Building Bazley's bound for ¹A₁, ³B₂ and ¹B₂ in He₂H₂⁴⁺ (cis chain, R = 1.5 bohr)

Two electrons move in the continuum around fixed nuclei: He(1), H(1), H(2) and He(2) form a chain with bonds R, bond angles of 120° and a dihedral angle of 0°, where R = 1.5. In atomic units Ĥ = h₁ + h₂ + 1/r₁₂, with h = −∇²/2 − 2/r_He(1) − 1/r_H(1) − 1/r_H(2) − 2/r_He(2). Energies omit the nuclear repulsion, 1/1.5 + 2·2/1.5 + 2·2/2.598 + 4/3 ≈ 6.206. The point group is C2v, with He(1) at (0, −1.50, 0.43), H(1) at (0, −0.75, −0.87), H(2) at (0, 0.75, −0.87) and He(2) at (0, 1.50, 0.43). In each of the sectors ¹A₁ (totally symmetric), ³B₂ (transforming like y) and ¹B₂, the levels are E₀ ≤ E₁ ≤ …, with each multiplet counted once. Which configurations carry the lower bound on E₀?

Bounds are rounded outwards (lower ones down, upper ones up), and M's diagonal is rounded up with a margin. Gaps and percentages come from the printed numbers.

The states of h below −0.88 are counted by the eigenvalues above 1 of its Birman–Schwinger kernel. Expanding that in 2024 Sturmians, with a bound on the rest, shows that eigenvalue number 28 is at most 0.978, so there are only 27: 11×a₁ + 7×b₂ + 6×b₁ + 3×a₂. Gaussian orbitals |i⟩ approximate those, and 4×a₁ + 4×b₂ + b₁ + a₂ more, marked °, allow for correlation. Bounds on their residuals prove h ≥ Σ eᵢ|i⟩⟨i| − 0.88(1 − P), where P projects on all 37. These are the main ones used below, with their radius about the centre of charge, their mean inverse distance from each kind of centre (which shows where they sit) and their e:

orbital | √⟨r²⟩ | ⟨1/r_He(1)⟩ | ⟨1/r_H(1)⟩ | e
1a₁ | 1.54 | 1.03 | 0.68 | −3.894
1b₂ | 1.68 | 1.18 | 0.58 | −3.727
2a₁ | 1.57 | 0.71 | 0.95 | −2.914
2b₂ | 1.88 | 0.60 | 0.89 | −2.206
3a₁ | 1.9 | 0.60 | 0.54 | −2.161
4a₁ | 2.7 | 0.44 | 0.43 | −1.750
3b₂ | 3.0 | 0.46 | 0.40 | −1.594
9a₁ | 4.6 | 0.28 | 0.28 | −1.019
7b₂ | 5.1 | 0.27 | 0.26 | −0.927
11b₂° | 3.5 | 0.72 | 0.48 | −0.319

Without repulsion a configuration has its bare energy, the sum of its e. A state with an electron outside P is only known to lie above −3.894 − 0.88 = −4.774, a ceiling on every bound from these orbitals. Bazley's projection restores part of the repulsion: by Cauchy–Schwarz, 1/r₁₂ is at least the operator that is (Q r₁₂ Q)⁻¹ on a set Q of configurations and 0 elsewhere, so that replacement lowers every level. A bound is set either by an eigenvalue of the matrix inside Q or by something left outside. Q starts from the lowest configuration. Each later step adds the lowest one outside if that holds the bound down, and otherwise the one that gains most at that step. The first few give a certificate: with their bare energies D on a diagonal and a rounded matrix M ≥ Q r₁₂ Q, completing squares in D + M⁻¹ − x leaves as many negative ones as there are eigenvalues below x. That is done with the exact M⁻¹ and shown rounded, without terms under 0.0005, and rounding M and x can leave it a little below the table's row for the same configurations. The conclusions use each table's last row, and not these short certificates.

¹A₁ has 15·16/2 (a₁⊗a₁) + 11·12/2 (b₂⊗b₂) + 7·8/2 (b₁⊗b₁) + 4·5/2 (a₂⊗a₂) = 224 configurations. From above, 256 correlated Gaussians give −7.2776, which leaves 0.5104 to recover from bare (1a₁)².

added to Q | its bare energy | bound set by | E₀ ≥ | recovered
(1a₁)² | −3.894 − 3.894 = −7.788 | (1b₂)² | −7.454 | 65.4%
(1b₂)² | −3.727 − 3.727 = −7.454 | Q's matrix | −7.307 | 94.2%
1a₁ 3a₁ | −3.894 − 2.161 = −6.055 | Q's matrix | −7.302 | 95.2%
1a₁ 4a₁ | −3.894 − 1.750 = −5.644 | Q's matrix | −7.298 | 96.0%
1a₁ 2a₁ | −3.894 − 2.914 = −6.808 | Q's matrix | −7.297 | 96.2%
(2a₁)² | −2.914 − 2.914 = −5.828 | Q's matrix | −7.295 | 96.6%
1a₁ 9a₁ | −3.894 − 1.019 = −4.913 | Q's matrix | −7.294 | 96.8%
all 224 |  | Q's matrix | −7.287 | 98.2%

For the first three, with x = −7.303:

rows of M | rows of M⁻¹, to four decimals | diagonal of D + M⁻¹ − x
1.939  −0.810  0.208 | 0.6193  0.2428  −0.0198 | 0.1343
−0.810  2.037  −0.358 | 0.2428  0.6012  0.0780 | 0.4502
0.208  −0.358  2.113 | −0.0198  0.0780  0.4884 | 1.7364

The quadratic form is about 1.736(v₃ − 0.011v₁ + 0.045v₂)² + 0.447(v₂ + 0.546v₁)² + 0.0011v₁². Outside Q nothing is below 1a₁ 2a₁ at −6.808, so E₀ ≥ −7.303, against the table's −7.302. Ignoring everything outside Q, (1a₁)² alone, with its own ⟨r₁₂⟩, would give the false −7.788 + 1/1.938 ≈ −7.272. Using only M's diagonal would give −7.272, which is 0.0056 above the upper bound.

³B₂ has 15·11 (a₁⊗b₂) + 7·4 (b₁⊗a₂) = 193 configurations. From above, 256 correlated Gaussians give −7.2403, which leaves 0.3807 to recover from bare 1a₁ 1b₂.

added to Q | its bare energy | bound set by | E₀ ≥ | recovered
1a₁ 1b₂ | −3.894 − 3.727 = −7.621 | Q's matrix | −7.266 | 93.2%
1b₂ 3a₁ | −3.727 − 2.161 = −5.888 | Q's matrix | −7.259 | 95.1%
1b₂ 2a₁ | −3.727 − 2.914 = −6.641 | Q's matrix | −7.255 | 96.1%
1a₁ 3b₂ | −3.894 − 1.594 = −5.488 | Q's matrix | −7.254 | 96.4%
1b₂ 4a₁ | −3.727 − 1.750 = −5.477 | Q's matrix | −7.252 | 96.9%
1a₁ 11b₂° | −3.894 − 0.319 = −4.213 | Q's matrix | −7.252 | 96.9%
1a₁ 7b₂ | −3.894 − 0.927 = −4.821 | Q's matrix | −7.251 | 97.2%
all 193 |  | Q's matrix | −7.247 | 98.2%

For the first three, with x = −7.257:

rows of M | rows of M⁻¹, to four decimals | diagonal of D + M⁻¹ − x
2.82  −0.39  −0.34 | 0.3694  0.0608  0.0532 | 0.0054
−0.39  2.36  0.01 | 0.0608  0.4338  0.0070 | 1.8028
−0.34  0.01  2.35 | 0.0532  0.0070  0.4332 | 1.0492

The quadratic form is about 1.803(v₂ + 0.034v₁ + 0.004v₃)² + 1.049(v₃ + 0.050v₁)² + 0.0007v₁². Outside Q nothing is below 1a₁ 2b₂ at −6.100, so E₀ ≥ −7.257, against the table's −7.255.

¹B₂ has 15·11 (a₁⊗b₂) + 7·4 (b₁⊗a₂) = 193 configurations. From above, 256 correlated Gaussians give −6.6406, which leaves 0.9804 to recover from bare 1a₁ 1b₂.

added to Q | its bare energy | bound set by | E₀ ≥ | recovered
1a₁ 1b₂ | −3.894 − 3.727 = −7.621 | Q's matrix | −6.781 | 85.7%
1a₁ 3b₂ | −3.894 − 1.594 = −5.488 | Q's matrix | −6.773 | 86.5%
1b₂ 4a₁ | −3.727 − 1.750 = −5.477 | Q's matrix | −6.764 | 87.4%
1b₂ 2a₁ | −3.727 − 2.914 = −6.641 | Q's matrix | −6.757 | 88.1%
2a₁ 2b₂ | −2.914 − 2.206 = −5.120 | Q's matrix | −6.750 | 88.8%
1a₁ 11b₂° | −3.894 − 0.319 = −4.213 | Q's matrix | −6.746 | 89.2%
1a₁ 7b₂ | −3.894 − 0.927 = −4.821 | Q's matrix | −6.743 | 89.6%
all 193 |  | Q's matrix | −6.694 | 94.6%

For the first three, with x = −6.765:

rows of M | rows of M⁻¹, to four decimals | diagonal of D + M⁻¹ − x
1.191  −0.215  −0.181 | 0.8630  0.0724  0.0675 | 0.0070
−0.215  3.109  −0.584 | 0.0724  0.3402  0.0721 | 1.6172
−0.181  −0.584  2.938 | 0.0675  0.0721  0.3589 | 1.6469

The quadratic form is about 1.647(v₃ + 0.041v₁ + 0.044v₂)² + 1.614(v₂ + 0.043v₁)² + 0.0012v₁². Outside Q nothing is below 1b₂ 2a₁ at −6.641, so E₀ ≥ −6.765, against the table's −6.764.

Taking out of the full Q every configuration with an orbital of one symmetry lowers the bounds by:

orbitals | ¹A₁ | ³B₂ | ¹B₂
a₁ | 0.501 (to bare (1a₁)²) | 0.374 (to bare 1a₁ 1b₂) | 0.927 (to bare 1a₁ 1b₂)
b₂ | 0.167 (to bare (1b₂)²) | 0.374 (to bare 1a₁ 1b₂) | 0.927 (to bare 1a₁ 1b₂)
b₁ | 0.001 | under 0.001 | 0.007
a₂ | under 0.001 | under 0.001 | 0.007

The full bounds took 15 s. In the vector that attains each (uncertified), the slack comes from the projected repulsion and from replacing h by e. Those two parts reach from the unrounded bound up to that vector's own true energy, and so need not add up to the gap to the Gaussians' upper bound. That gap is also given relative to the ionization energy (the ion's ground energy, from a separate trial function, less this level's upper bound: −3.892 + 7.277 = 3.385 for ¹A₁, −3.892 + 7.240 = 3.348 for ³B₂, −3.892 + 6.640 = 2.748 for ¹B₂).

sector | leading weights | true − projected repulsion | ⟨h₁ + h₂⟩ − bare | gap
¹A₁ | (1a₁)² 0.741, (1b₂)² 0.253, 1a₁ 2a₁ 0.0022 | 0.4148 − 0.4091 = 0.0057 | 0.0047 | 0.0094 (0.28%)
³B₂ | 1a₁ 1b₂ 0.995, 1b₂ 2a₁ 0.0030, 1b₂ 3a₁ 0.0011 | 0.3697 − 0.3680 = 0.0017 | 0.0049 | 0.0067 (0.20%)
¹B₂ | 1a₁ 1b₂ 0.909, 1b₂ 2a₁ 0.076 | 0.8788 − 0.8175 = 0.0613 | 0.0062 | 0.0534 (1.9%)